Casimir inequalities for the spin-1 Heisenberg isosceles triangular tube

Each cell n ∈ ℤ has spins aₙ, bₙ and cₙ of length 1 (ħ = 1), and

H = Σₙ [4 (aₙ·aₙ₊₁ + bₙ·bₙ₊₁ + cₙ·cₙ₊₁) + 3 (aₙ·bₙ + bₙ·cₙ) + 6 aₙ·cₙ].

Bound the ground-state energy per cell, e, in exact rationals by adding angular momenta.

Bounds and percentage ranges are rounded outwards (lower ends down, upper ends up), but a fraction's decimal after ≈ is rounded to the nearest. The gap and percentages come from the printed bounds.

Averaged over n, let x = ⟨aₙ·aₙ₊₁ + cₙ·cₙ₊₁⟩/2, y = ⟨bₙ·bₙ₊₁⟩, z = ⟨aₙ·bₙ + bₙ·cₙ⟩/2 and u = ⟨aₙ·cₙ⟩, so that e = 8x + 4y + 6z + 6u. A block here is two groups of spins, with one coupling inside each and one between them. The pairs in a group of total length A add up to [A(A + 1) − Σs(s + 1)]/2, and groups of lengths A ≥ B have a scalar product in [−B(A + 1), AB]. A block's lowest level, averaged over its images under the lattice's symmetries, is a linear inequality on the means, and a linear program combines these.

Single bonds give x ≥ −2, y ≥ −2, z ≥ −2 and u ≥ −2, so e ≥ −16 − 8 − 12 − 12 = −48.

Blocks of three spins:
- a₂·(a₁ + a₃) ≥ −1×(2 + 1), so x ≥ −3/2 (the last optimum had −2).
- b₂·(b₁ + b₃) ≥ −1×(2 + 1), so y ≥ −3/2 (was −2).
- With a₁ + c₁ of length 0, 1 or 2, b₁·(a₁ + c₁) + 2 a₁·c₁ is at least 0 − 4 = −4, −2 − 2 = −4 or −3 + 2 = −1, so z + u ≥ −2 (was −4).
Then e = 8x + 4y + 6(z + u) ≥ −12 − 6 − 12 = −30. An optimal point is x = −3/2, y = −3/2, z = −1, u = −1. Such blocks of four, five or six gain nothing in x, y, z and u alone.

Bring in the uncoupled p = ⟨aₙ·bₙ₊₁ + bₙ·aₙ₊₁ + bₙ·cₙ₊₁ + cₙ·bₙ₊₁⟩/4, which must cancel in the end:
- a₂·(a₁ + c₂ + a₃) ≥ −1×(3 + 1), so 2x + u ≥ −4.
- With a₁ + c₁ + b₂ of length 0, 1, 2 or 3, 2 b₁·(a₁ + c₁ + b₂) + a₁·c₁ + a₁·b₂ + c₁·b₂ is at least 0 − 3 = −3, −4 − 2 = −6, −6 + 0 = −6 or −8 + 3 = −5, so 2y + 4z + u + 2p ≥ −6.
- With a₁ + c₁ of length 0, 1 or 2, −b₂·(a₁ + c₁) + a₁·c₁ is at least 0 − 2 = −2, −1 − 1 = −2 or −2 + 1 = −1, so u − 2p ≥ −2.
Then e = 2x + 3(2x + u) + y + (3/2)(2y + 4z + u + 2p) + (3/2)(u − 2p) ≥ −3 − 12 − 3/2 − 9 − 3 = −57/2 = −28.5. An optimal point is x = −3/2, y = −3/2, z = −3/4, u = −1, p = 1/2.

Bring in the uncoupled q = ⟨aₙ·cₙ₊₁ + cₙ·aₙ₊₁⟩/2 and r = ⟨aₙ·aₙ₊₂ + cₙ·cₙ₊₂⟩/2, which must cancel in the end:
- With a₁ + b₂ + c₂ + a₃ of length 0, 1, 2, 3 or 4, 4 a₂·(a₁ + b₂ + c₂ + a₃) + a₁·b₂ + a₁·c₂ + a₁·a₃ + b₂·c₂ + b₂·a₃ + c₂·a₃ is at least −4, −11, −13, −14 or −14, so 8x + 5z + 4u + 2p + 2q + r ≥ −14.
- With a₂ + b₂ + c₂ of length 0, 1, 2 or 3, (b₁ + b₃)·(a₂ + b₂ + c₂) + 3 (a₂·b₂ + a₂·c₂ + b₂·c₂) is at least 0 − 9 = −9, −3 − 6 = −9, −6 + 0 = −6 or −8 + 9 = 1, so 2y + 6z + 3u + 4p ≥ −9.
- c₁·a₂ ≤ 1×1, so q ≤ 1.
- a₁·a₃ ≤ 1×1, so r ≤ 1.
Then e = (18/19)(8x + 5z + 4u + 2p + 2q + r) + (4/19)(2x + u) + (68/19)y + (4/19)(2y + 6z + 3u + 4p) + (26/19)(u − 2p) − (36/19)q − (18/19)r ≥ −252/19 − 16/19 − 102/19 − 36/19 − 52/19 − 36/19 − 18/19 = −512/19 ≈ −26.9474. An optimal point is x = −22/19, y = −3/2, z = −5/19, u = −32/19, p = 3/19, q = 1, r = 1.

All two-group blocks of up to six among seven consecutive spins (ordered a₁, b₁, c₁, a₂, …), with 10 unknowns, give e ≥ −186/7 ≈ −26.5714 from 9 inequalities, a separate certificate that is not printed. The uncoupled p, q and r were picked with hindsight, by trying subsets of the means in this program's certificate.

From above, take products of blocks in which two groups at full length are coupled to their least total spin. The projection theorem gives the moments, and a bond between blocks has their product. Periods of 1, 2 and 3 cells were searched.
- Single spins, repeated every two cells: point a₁, b₂, c₂ up and b₁, c₁, a₂ down. Then x = −1, y = −1, z = (−2×1 + 2×1)/4 = 0 and u = −1, so e ≤ −18.
- Pairs: nothing lower was found.
- Up to four spins, repeated every two cells: couple a₁ + c₂ (spin 2) with c₁ + a₂ (spin 2) to a singlet, so that, for example, ⟨a₁·c₁⟩ = −3/2; point b₁ up and b₂ down. Then x = (−2×3/2 + 2×0)/4 = −3/4, y = −1, z = 0 and u = −3/2, so e ≤ −19.

Numerically, weighted clusters of 8 spins certify e ≥ −26.167 (0.2 s for the best cluster tried), and a matrix-product state of bond dimension 32 certifies e ≤ −23.848 (1 s). The gap between the rational bounds −186/7 (from all two-group blocks) and −19 is 7.57, about 32% of |e| ≈ 23.848. By the numerical bounds, the rational lower bound's own error is 5 to 36% of that gap.

The matrix-product state has x = −1.13887, y = −1.35401, z = −0.21196, u = −1.34169, p = 0.15775, q = 0.84594 and r = 0.71593 (uncertified). Its excess over −512/19, which includes its own error, is the sum of each inequality's slack times its multiplier:

inequality | slack | multiplier | product
8x + 5z + 4u + 2p + 2q + r ≥ −14 | 1.18579 | 18/19 | 1.1234
2x + u ≥ −4 | 0.38057 | 4/19 | 0.0801
y ≥ −3/2 | 0.14599 | 68/19 | 0.5225
2y + 6z + 3u + 4p ≥ −9 | 1.62615 | 4/19 | 0.3423
u − 2p ≥ −2 | 0.34281 | 26/19 | 0.4691
q ≤ 1 | 0.15406 | 36/19 | 0.2919
r ≤ 1 | 0.28407 | 18/19 | 0.2691

These products, from the rounded means, add up to 3.0984.

With coupling J on the u bonds, e = 8x + 4y + 6z + Ju. Keep to coupled pairs. Other blocks then matter too:
- With a₁ + c₁ of length 0, 1 or 2, 2 b₁·(a₁ + c₁) + a₁·c₁ is at least 0 − 2 = −2, −4 − 1 = −5 or −6 + 1 = −5, so 4z + u ≥ −5.
- a₂·(a₁ + b₂ + a₃) ≥ −1×(3 + 1), so 2x + z ≥ −4.
- b₂·(b₁ + a₂ + b₃) ≥ −1×(3 + 1), so 2y + z ≥ −4.

J | optimal x, y, z, u | e ≥
0 to 10 | −3/2, −3/2, −1, −1 | −24 − J
10 to 16 | −1, −3/2, 0, −2 | −14 − 2J